Ising model on the centred rectangular lattice, with J₁, J₂, J₃ and J₆

The infinite centred rectangular lattice consists of the integer points (x, y) with x + y even, with metric R² = x² + 2y². Each site has a spin σ = ±1, and H = Σ J σᵢσⱼ, counting each pair once, with couplings labelled by symmetry class.

class | R² | example | pairs per site
1 | 3 | (0,0) to (1,1) | 2
2 | 4 | (0,0) to (2,0) | 1
3 | 8 | (0,0) to (0,2) | 1
6 | 16 | (0,0) to (4,0) | 1

Bound the ground-state energy per site, E₀, for (J₁, J₂, J₃, J₆) = (3, 1, 1, 1), (−3, 1, 1, 1), (3, −1, 1, 1), (6, 5, 7, 3), (−6, −2, −2, 5) and (3, 1, −2, 3).

With spatial averages C = ⟨σᵢσⱼ⟩, the energy per site is E = 2J₁C₁ + J₂C₂ + J₃C₃ + J₆C₆. An inequality that holds in every state of a small cluster can be averaged over all the cluster's symmetry images. That makes it a linear constraint on these moments in any configuration, periodic or not. Below, a, b, c, … are the values on a cluster's sites, in order, and brackets give the classes of their pairs. Each step adds a constraint that the last optimum violates, and minimizes E again. The steps were picked from a wider search, with the final certificate known.

For (3, 1, 1, 1), E = 6C₁ + C₂ + C₃ + C₆. Term by term, E ≥ −9 at the moments (C₁, C₂, C₃, C₆) = (−1, −1, −1, −1).
On the triangle a (0,0), b (1,1), c (0,2) [ab, bc in class 1; ac in 3], ⟨(a+b+c)²⟩ = 3 + 4C₁ + 2C₃ ≥ 1, as the sum is odd, so L₁ = 1 + 2C₁ + C₃ ≥ 0. It was −2 at the last optimum; now linear programming gives E ≥ −7 at (−1, −1, 1, −1).
On the triangle a (0,0), b (2,0), c (1,1) [ac, bc in 1; ab in 2], (a+b+c)² ≥ 1 gives L₂ = 1 + 2C₁ + C₂ ≥ 0. It was −2; now E ≥ −5 at (−1, 1, 1, −1).
On (−2,0), (0,0), (2,0) [ab, bc in 2; ac in 6], (a−b+c)² ≥ 1 gives L₃ = 1 − 2C₂ + C₆ ≥ 0. It was −2; now E ≥ −4 at (−1/2, 0, 0, −1).
The certificate is E + 4 = L₁ + 2L₂ + (1/2)L₃ + (1/2)(1 + C₆), in which no term is negative. From above, a search of periodic cells suggests σ = −1 only where 3x − y ≡ 0, 2 mod 8 (4-site cell). Per cell 6 of 8, 2 of 4, 2 of 4 and 4 of 4 pairs are antiparallel, which matches the optimum, so E₀ = −4.
Relative to the ordering energy (a uniformly random configuration’s energy minus this one’s), 4, the gap went 125%, 75%, 25%, 0, and dropping one constraint reopens it to 25% (L₁), 75% (L₂) or 25% (L₃). For general couplings the multipliers are J₃ on L₁, J₁ − J₃ on L₂, (J₁ − J₂ − J₃)/2 on L₃ and (J₂ + J₃ + 2J₆ − J₁)/2 on (1 + C₆). Varying J₆ alone, the proof holds for J₆ ≥ 1/2. Below 1/2 the structure is beaten by σ = −1 only where x ≡ 0 mod 2 (2-site cell), with moments (−1, 1, 1, 1).

For (−3, 1, 1, 1), E = −6C₁ + C₂ + C₃ + C₆. With L₁ to L₃, E ≥ −9 at (1, −1, −1, −1).
On the sites of L₁, (a−b+c)² ≥ 1 gives L₄ = 1 − 2C₁ + C₃ ≥ 0. It was −2; now E ≥ −7 at (1, −1, 1, −1).
On the sites of L₂, (a+b−c)² ≥ 1 gives L₅ = 1 − 2C₁ + C₂ ≥ 0. It was −2; now E ≥ −4 at (1/2, 0, 0, −1).
The certificate is E + 4 = (1/2)L₃ + L₄ + 2L₅ + (1/2)(1 + C₆). Take σ = −1 only where x − y ≡ 0, 2 mod 8 (4-site cell). Per cell 2 of 8, 2 of 4, 2 of 4 and 4 of 4 pairs are antiparallel, which matches the optimum, so E₀ = −4.
Relative to the ordering energy, 4, the gap went 125%, 75%, 0, and dropping one constraint reopens it to 25% (L₃), 25% (L₄) or 75% (L₅). As C₁ = 1/2 − (1/4)L₃ − (1/2)L₅ + (1/4)(1 + C₆), any configuration within ε of E₀ has 1/2 − (1/2)ε ≤ C₁ ≤ 1/2 + (1/2)ε.

For (3, −1, 1, 1), E = 6C₁ − C₂ + C₃ + C₆. With L₁ to L₅, E ≥ −5 at (−1, 1, 1, 1).
The certificate is E + 5 = L₁ + L₂ + L₃ + 2(1 + C₁). Take σ = −1 only where x ≡ 0 mod 2 (2-site cell). Per cell 4 of 4, 0 of 2, 0 of 2 and 0 of 2 pairs are antiparallel, which matches the optimum, so E₀ = −5.
Relative to the ordering energy, 5, dropping one constraint reopens the gap to 40% (L₁), 20% (L₂) or 40% (L₃). The simpler choice of σ = +1 everywhere has moments (1, 1, 1, 1), so the certificate's nonzero terms are L₁ = 4, L₂ = 4 and 1 + C₁ = 2, and it lies 4 + 4 + 2·2 = 12 above the lower bound.

For (6, 5, 7, 3), E = 12C₁ + 5C₂ + 7C₃ + 3C₆. With L₁ to L₅, E ≥ −15 at (0, −1, −1, −1).
On the sites of L₃, (a+b+c)² ≥ 1 gives L₆ = 1 + 2C₂ + C₆ ≥ 0. It was −2; now E ≥ −10 at (0, 0, −1, −1).
The certificate is E + 10 = 6L₁ + (5/2)L₆ + (1 + C₃) + (1/2)(1 + C₆). Take σ = −1 only where x + 2y ≡ 0, 1, 2, 3 mod 8 (8-site cell). Per cell 8 of 16, 4 of 8, 8 of 8 and 8 of 8 pairs are antiparallel, which matches the optimum, so E₀ = −10.
Relative to the ordering energy, 10, the gap went 50%, 0, and dropping one constraint reopens it to 60% (L₁) or 50% (L₆). For general couplings the multipliers are J₁ on L₁, J₂/2 on L₆, J₃ − J₁ on (1 + C₃) and (2J₆ − J₂)/2 on (1 + C₆). Varying J₂ alone, the proof holds for 0 ≤ J₂ ≤ 6. Above 6 the structure is beaten by σ = −1 only where x − y ≡ 0 mod 4 (2-site cell), with moments (0, −1, −1, 1).

For (−6, −2, −2, 5), E = −12C₁ − 2C₂ − 2C₃ + 5C₆. With L₁ to L₆, E ≥ −13 at (1/2, 0, 1, −1).
The certificate is E + 13 = 4L₃ + 6L₅ + 2(1 − C₃) + (1 + C₆). Take σ = −1 only where x ≡ 0, 1, 2, 3 mod 8 (8-site cell). Per cell 4 of 16, 4 of 8, 0 of 8 and 8 of 8 pairs are antiparallel, which matches the optimum, so E₀ = −13.
Relative to the ordering energy, 13, dropping one constraint reopens the gap to 62% (L₃) or 46% (L₅). As C₂ = −(1/2)L₃ + (1/2)(1 + C₆), any configuration within ε of E₀ has −(1/8)ε ≤ C₂ ≤ (1/2)ε.

For (3, 1, −2, 3), E = 6C₁ + C₂ − 2C₃ + 3C₆. With L₁ to L₆, E ≥ −8 at (−1/2, 0, 1, −1).
The certificate is E + 8 = 3L₂ + L₃ + 2(1 − C₃) + 2(1 + C₆). Take σ = −1 only where x ≡ 0, 1, 3, 6 mod 8 (8-site cell). Per cell 12 of 16, 4 of 8, 0 of 8 and 8 of 8 pairs are antiparallel, which matches the optimum, so E₀ = −8.
Relative to the ordering energy, 8, dropping one constraint reopens the gap to 38% (L₂) or 25% (L₃). The simpler choice of σ = −1 only where 3x − y ≡ 0, 2 mod 8 (4-site cell) has moments (−1/2, 0, 0, −1), so the certificate's nonzero term is 1 − C₃ = 1, and it lies 2·1 = 2 above the lower bound.

The searches whose results were kept took 0.3 s.